Quantum free energy of a triple well at T = 1/2

With ħ and Boltzmann's constant 1, H = p²/2 + V on the whole line, and V = (1/2)x⁶ − (3/2)x⁴ + (9/8)x². Bound F = −T ln Z, where Z = tr e^(−H/T).

Bounds are rounded outwards (lower ones down, upper ones up), and the gaps between them come from the printed numbers, unless stated otherwise.

Take a Gaussian state centred at 0 with variances 2/5 in x and 4/5 in p. By Wick, ⟨x⁶⟩ = 24/25, ⟨x⁴⟩ = 12/25 and ⟨x²⟩ = 2/5, so ⟨H⟩ = 2/5 + 12/25 − 18/25 + 9/20 = 61/100. The variances' product is (n + ½)² = 8/25, and that Bose occupation n gives the entropy S = (n + 1)ln(n + 1) − n ln n ≈ 0.2467. Any state has ⟨H⟩ − TS ≥ F (Gibbs–Bogoliubov), so F ≤ 0.4867.

Oscillator states |n⟩ of frequency 3/2 have ⟨H⟩ = (10/27)n³ − (4/9)n² + (67/54)n + 19/36, whose lowest values are 0.528, 1.694, 4.194, 10.250, 22.083. By Peierls's inequality their Boltzmann factors sum to at most Z, so all those with n ≤ 39 together give F ≤ 0.4813.

From below, V = (33/200)x² − 32/125 + P with P = ((1/2)x² + 1/10)(x² − 8/5)² ≥ 0. Dropping P lowers every level, and leaves a harmonic well with floor −32/125 and ω² = 33/100. The floor plus T ln(2 sinh(ω/2T)), about −0.2560 + 0.0966, gives F ≥ −0.1594.

Golden–Thompson, tr e^(A+B) ≤ tr e^A e^B, puts F above its classical value: Z ≤ √(T/2π) ∫e^(−V/T). The first factor is 0.2821, and interval arithmetic puts the integral at most 2.3632, so F ≥ 0.2027. Keeping ω²x²/2 with the kinetic energy, for ω = 3/4, Mehler's kernel gives Z ≤ √(ω/(2π sinh(ω/T))) ∫exp((κx² − V)/T) with κ = ω²/2 − Tω tanh(ω/2T) ≈ 0.04307. The first factor is 0.23677, and with κ unrounded the integral is at most 2.5254, so F ≥ 0.2571.

Jensen's inequality for paths about their centroid (Feynman–Hibbs) smears V with variance 1/(12T) = 1/6 into (1/2)x⁶ − (1/4)x⁴ + (1/4)x² + 7/72. The same formula then bounds Z from below, with an integral of at least 1.4446, so F ≤ 0.4489. Binding paths to their centroid with frequency ω = 5/3 (Feynman–Kleinert) cuts the variance to v = (T/ω²)(u coth u − 1) ≈ 0.1422, where u = ω/2T, and adds T ln(sinh u/u) − ω²v/2 ≈ 0.0157. The potential is then about 0.5x⁶ − 0.4335x⁴ + 0.3002x² + 0.1062. Unrounded, it gives an integral of at least 1.4954, so F ≤ 0.4316.

Another split, picked for its gap in a larger basis, is V = (55/24)x² − 245/54 + P with P = ((1/2)x² + 5/6)(x² − 7/3)². Now keep P, and let Π project on the harmonic well's lowest states. The levels of ΠHΠ bound F from above. Replacing P by the smaller PΠ(ΠPΠ)⁻¹ΠP (Bazley–Fox) bounds it from below, and changes only finitely many harmonic levels, so the rest sum exactly. Gaps are relative to the estimated mean energy above V's minimum, Δ ≈ 0.589.
states | F ≥ | F ≤ | gap/Δ | time
2 | 0.021 | 0.604 | 99% | <0.01 s
4 | 0.361 | 0.425 | 11% | <0.01 s
6 | 0.383 | 0.418 | 5.9% | <0.01 s
8 | 0.3882 | 0.3982 | 1.7% | <0.01 s
12 | 0.3925 | 0.3943 | 0.31% | <0.01 s
16 | 0.39292 | 0.39316 | 0.041% | <0.01 s
24 | 0.392988 | 0.393000 | 0.0020% | <0.01 s
32 | 0.3929911 | 0.3929921 | 0.00017% | <0.01 s
With 12 states the first levels lie in [0.457, 0.459], [1.468, 1.472], [3.01, 3.05], [5.25, 5.31], [7.85, 8.00]. With the first split, 12 states would leave an unrounded gap of 20% of Δ.

These are the bounds on F over a range of temperatures, with each simple method's parameters chosen anew.
T | harmonic: F ≥ | classical: F ≥ | Mehler: F ≥ | 32 states | Gaussian: F ≤ | Peierls: F ≤ | Hibbs: F ≤ | Kleinert: F ≤
2 | −2.177 | −1.080 | −1.033 | [−0.929, −0.928] | −0.534 | −0.691 | −0.916 | −0.918
1 | −0.709 | −0.088 | −0.039 | [0.086, 0.087] | 0.278 | 0.229 | 0.117 | 0.110
1/2 | −0.160 | 0.202 | 0.257 | [0.392, 0.393] | 0.487 | 0.482 | 0.449 | 0.432
1/4 | 0.023 | 0.243 | 0.306 | [0.453, 0.454] | 0.518 | 0.517 | 0.583 | 0.505
1/8 | 0.073 | 0.206 | 0.272 | [0.457, 0.458] | 0.518 | 0.518 | 1.380 | 0.516